Relaxation rate of a facilitated spin chain with a softened constraint

In equilibrium the sites of an infinite chain independently hold 0 or 1, with probabilities 1/5 and 4/5. Site i is redrawn at rate 1 if all of {i − 1, i + 1, i + 3} are 1, and at rate 1/20 otherwise. Bound the generator's gap Δ.

All bounds are rounded outwards (lower ones down, upper ones up). The percentage width comes from the printed bounds, as does the percentage after “at least”, which is rounded down.

Minus the generator is H = Σhᵢ, where hᵢ = g(1 − average over site i), and the rate g depends on the context, which is written with a dot for that site. Comparison with independent sites gives Δ ≥ 1/20.

On 2 free sites (in parentheses) between fixed ones, the nonzero blocks of H are
0(00,01,10,11)000 (and 8 more with this spectrum): [[8,−4,−4,0], [−1,5,0,−4], [−1,0,5,−4], [0,−1,−1,2]]/100, eigenvalues 0, 1/20 (×2), 1/10
0(00,01,10,11)101 (and 5 more with this spectrum): [[8,−4,−4,0], [−1,5,0,−4], [−1,0,81,−80], [0,−1,−20,21]]/100, characteristic polynomial x(20x − 1)(2000x² − 2200x + 181), eigenvalues 0, 1/20, 0.0896, 1.01
1(00,01,10,11)111: [[8,−4,−4,0], [−1,81,0,−80], [−1,0,81,−80], [0,−20,−20,40]]/100, characteristic polynomial x(100x − 81)(100x² − 129x + 10), eigenvalues 0, 0.0828, 81/100, 1.21

On 3 free sites, the slowest blocks of H are
0(000,001,010,011,100,101,110,111)000 (and 4 more with this spectrum): [[12,−4,−4,0,−4,0,0,0], [−1,9,0,−4,0,−4,0,0], [−1,0,9,−4,0,0,−4,0], [0,−1,−1,6,0,0,0,−4], [−1,0,0,0,9,−4,−4,0], [0,−1,0,0,−1,6,0,−4], [0,0,−1,0,−1,0,6,−4], [0,0,0,−1,0,−1,−1,3]]/100, eigenvalues 0, 1/20 (×3), 1/10 (×3), 3/20
0(000,001,010,011,100,101,110,111)010 (and 4 more with this spectrum): [[12,−4,−4,0,−4,0,0,0], [−1,9,0,−4,0,−4,0,0], [−1,0,9,−4,0,0,−4,0], [0,−1,−1,6,0,0,0,−4], [−1,0,0,0,9,−4,−4,0], [0,−1,0,0,−1,82,0,−80], [0,0,−1,0,−1,0,6,−4], [0,0,0,−1,0,−20,−1,22]]/100, characteristic polynomial x(20x − 1)²(10x − 1)²(50000x³ − 62500x² + 12300x − 617), eigenvalues 0, 1/20 (×2), 0.0824, 1/10 (×2), 0.147, …

Upper bounds. A test function Σₓe^(ikx)uₓ gives Δ ≤ f/S, its Dirichlet form over its variance, per site. Below, [w] is 1 where the string w occurs and 0 elsewhere. For u = [00] at k = 0, f sums probability × rate × |change|² over one direction of each move that contributes: 0(1→0)0 4/125 × 1/100 × 4; 0(1→0)1 16/125 × 1/100 × 1; 1(1→0)0 16/125 × 1/100 × 1. S is the Fourier sum of the covariances at all distances, and both come from unrounded values. The best few distinct bounds from each length of string, with k the best multiple of π/2 or π/3 for each u:
u | mean | covariance at distance 0, 1, … | k | S | f | Δ ≤
[0] | 1/5 | 4/25 | 0 | 4/25 | 0.0858 | 0.537
[00] | 1/25 | 24/625, 4/625 | 0 | 32/625 | 12/3125 | 3/40
[11] | 16/25 | 144/625, 64/625 | π | 16/625 | 8/3125 | 1/10
[000] | 1/125 | 124/15625, 24/15625, 4/15625 | 0 | 36/3125 | 97/78125 | 97/900
[001] | 4/125 | 484/15625, −16/15625, −16/15625 | 0 | 84/3125 | 177/78125 | 59/700
[1100] | 16/625 | 0.0249, −0.000655, −0.000655, −0.000655 | π/3 | 0.02626 | 0.002421 | 0.0922
[11100] | 64/3125 | 0.0201, −0.000419, −0.000419, −0.000419, … | π/3 | 0.02132 | 0.002110 | 0.0990
[111001] | 256/15625 | 0.0161, −0.000268, −0.000268, −0.000268, … | π/3 | 0.01699 | 0.001986 | 0.117
Optimizing u on 2, 3, 7, 9 sites (2, 4, 64, 256 parameters, 0.5 s) gives Δ ≤ 0.0744, 0.0742, 0.07330, 0.07327 at k = 0.

Lower bounds. Let εₘ be the least nonzero level of m consecutive terms with the worst fixed boundary. Terms more than 3 apart commute, so their products are ≥ 0, and ‖h‖ ≤ 1. Squaring the block and adding its translates, as Knabe did, then gives Δ ≥ (mεₘ − 3²)/(m − 3), which no length below makes positive. More flexibly, a semidefinite program makes Σᵢⱼhᵢhⱼ/(m − |i − j|) − γΣhᵢ/m + Y⊗1 − 1⊗Y ≥ 0 on the block, where Y acts on the excited states of m − 1 terms, within each class of strings that they connect. Over all translates Y cancels and only distant products are missing, so H² ≥ γH and Δ ≥ γ.
m | largest matrix | εₘ ≥ | that boundary | unknowns in Y | γ | seconds
4 | 16 | 1/20 | 0…000 | 448 | 0.0713 | 0.2
5 | 32 | 1/20 | 0…000 | 1920 | 0.07270 | 3
6 | 64 | 1/20 | 0…000 | – | not run | 0.03
7 | 128 | 0.049999 | 0…000 | – | not run | 0.1
8 | 256 | 0.049999 | 0…000 | – | not run | 0.5

What mattered at m = 5. Each version of that inequality is limited by a worst block state (uncertified), whose products at distance 0, 1, … add up to about the best γ, in units of its energy. With Y = 0 it has 14, 51, 8, 9, 18% of its energy on successive terms, whereas Y forces equal shares.
version | % of its energy in the leading contexts | products by distance | γ
Y = 0 | 1·111: 55, 1·011: 11, 0·111: 10, 1·101: 4, the rest: 20 | 0.6106, −0.1225, 0.0290, −0.4989, 0.0144 | 0.0326
no products beyond distance 3 | 1·011: 23, 0·111: 22, 0·011: 17, 1·010: 7, the rest: 31 | 0.0636, 0.0120, 0.0007, −0.0043 | 0.0720
full | 1·011: 23, 0·111: 22, 0·011: 18, 1·010: 7, the rest: 30 | 0.0612, 0.0136, 0.0006, −0.0030, 0.0004 | 0.07270

So 0.07270 ≤ Δ ≤ 0.07327, a width of 0.78% of the upper bound. The level ε₈ ≤ 0.050001, with 22, ≈0, ≈0, ≈0, ≈0, 22, 22, 34% of its energy on successive terms (averaged over its degenerate states), lies at least 31% below Δ: the ends put it inside the bulk gap.